The Neumann gap of a polyomino of 17 squares

· · · · A B ·
· · · C D E F
G H I J K · ·
· · L M · · ·
N O P · · · ·
· · Q · · · ·

With ∂ψ/∂n = 0 on the boundary of these 17 unit squares, the continuum −∇² has λ₁ = 0. Bound λ₂. Refine the bounds with high-order elements.

Bounds are rounded outwards (lower ones down, upper ones up). Widths come from the printed bounds.

Let m be the mean of ψ on a square. Over adjacent pairs, Σ(m − m′)² ≤ ∫|∇ψ|², and the variance within the squares is at most ∫|∇ψ|²/π². Adding the variances between and within them gives 1/λ₂ ≤ 1/a + 1/π², where a is the gap of the squares' graph Laplacian.

Dropping BE, DK and IL leaves a tree. Join every pair of squares by its path. By Cauchy–Schwarz, 17/a is at most the largest total length of the paths through one link.

link | smaller side | sizes | each side's summed distances to it | total length
JM | LMNOPQ | 6, 11 | 13, 24 | 6×11 + 11×13 + 6×24 = 353
CJ | ABCDEF | 6, 11 | 11, 26 | 6×11 + 11×11 + 6×26 = 343
LM | LNOPQ | 5, 12 | 8, 35 | 5×12 + 12×8 + 5×35 = 331
CD | ABDEF | 5, 12 | 6, 37 | 5×12 + 12×6 + 5×37 = 317
LP | NOPQ | 4, 13 | 4, 47 | 4×13 + 13×4 + 4×47 = 292
IJ | GHI | 3, 14 | 3, 37 | 3×14 + 14×3 + 3×37 = 195
OP | NO | 2, 15 | 1, 61 | 2×15 + 15×1 + 2×61 = 167
AD | AB | 2, 15 | 1, 52 | 2×15 + 15×1 + 2×52 = 149
DE | EF | 2, 15 | 1, 52 | 2×15 + 15×1 + 2×52 = 149
HI | GH | 2, 15 | 1, 51 | 2×15 + 15×1 + 2×51 = 147
NO | N | 1, 16 | 0, 76 | 16 + 76 = 92
AB | B | 1, 16 | 0, 67 | 16 + 67 = 83
EF | F | 1, 16 | 0, 67 | 16 + 67 = 83
GH | G | 1, 16 | 0, 66 | 16 + 66 = 82
PQ | Q | 1, 16 | 0, 63 | 16 + 63 = 79
JK | K | 1, 16 | 0, 42 | 16 + 42 = 58

So a ≥ 17/353 and λ₂ ≥ 0.0479. The full Laplacian has the diagonal (2, 2, 2, 4, 3, 1, 1, 2, 3, 4, 2, 3, 2, 1, 2, 3, 1). With 0.109 taken off it, the pivots are 1.89, 1.36, 1.89, 2.63, 1.42, 0.189, 0.891, 0.769, 1.59, 2.37, −0.623, 2.42, 2.05, 0.891, 0.769, 1.13, 0.0058. Only K's is negative, so a > 0.109 and λ₂ ≥ 0.107. From above, try a bilinear ψ with these corner values:

  ·   ·   ·   · −16 −17 −18   ·
  ·   ·   ·  −8 −12 −16 −18 −20
  7   6   4  −3  −8 −12 −19 −20
  7   6   5   3  −3  −8   ·   ·
 23  21  14   8   3   ·   ·   ·
 23  21  18  17   ·   ·   ·   ·
  ·   ·  19  19   ·   ·   ·   ·

Summed from A to Q, ∫|∇ψ|² = (84 + 16 + 244 + 192 + 160 + 16 + 6 + 16 + 220 + 364 + 244 + 406 + 364 + 24 + 190 + 352 + 16)/6 = 1457/3, ∫ψ² = (8412 + 10720 + 2284 + 5280 + 9580 + 13348 + 1524 + 1000 + 286 + 454 + 2284 + 2224 + 454 + 17436 + 12412 + 7480 + 11998)/36 = 26794/9 and ∫ψ = −1. Without its mean, ψ gives λ₂ ≤ 0.164. On triangles of diameter h, Crouzeix–Raviart elements with Liu's correction, and conforming linear ones, give these lower and upper bounds:

h | edges | lower | upper | width/upper | time
1 | 117 | 0.124 | 0.165 | 25% | 10 ms
1/2 | 438 | 0.133 | 0.150 | 11% | 30 ms
1/4 | 1692 | 0.1379 | 0.1441 | 4.3% | 50 ms
1/8 | 6648 | 0.1396 | 0.1421 | 1.8% | 0.4 s (also bounding λ₃ to λ₆)

The finest mesh also proves λ₃ ≥ ρ = 0.277. For a normalized trial state u of energy Λ < ρ and a field σ with div σ = −Λu and σ·n = 0 on the walls, let η² = ∫|σ − ∇u|². Lehmann–Goerisch gives 1/λ₂ ≤ 1/Λ + ρη²/(Λ²(ρ − Λ)).

degree | triangles | η² | lower | upper Λ | width/upper | time
2 | 68 | 0.00475 | 0.1348 | 0.14413 | 6.5% | 20 ms
3 | 284, graded | 6.2×10⁻⁵ | 0.14074 | 0.140872 | 0.094% | 60 ms
4 | 500, graded | 1.7×10⁻⁶ | 0.1408250 | 0.14082852 | 0.0025% | 0.2 s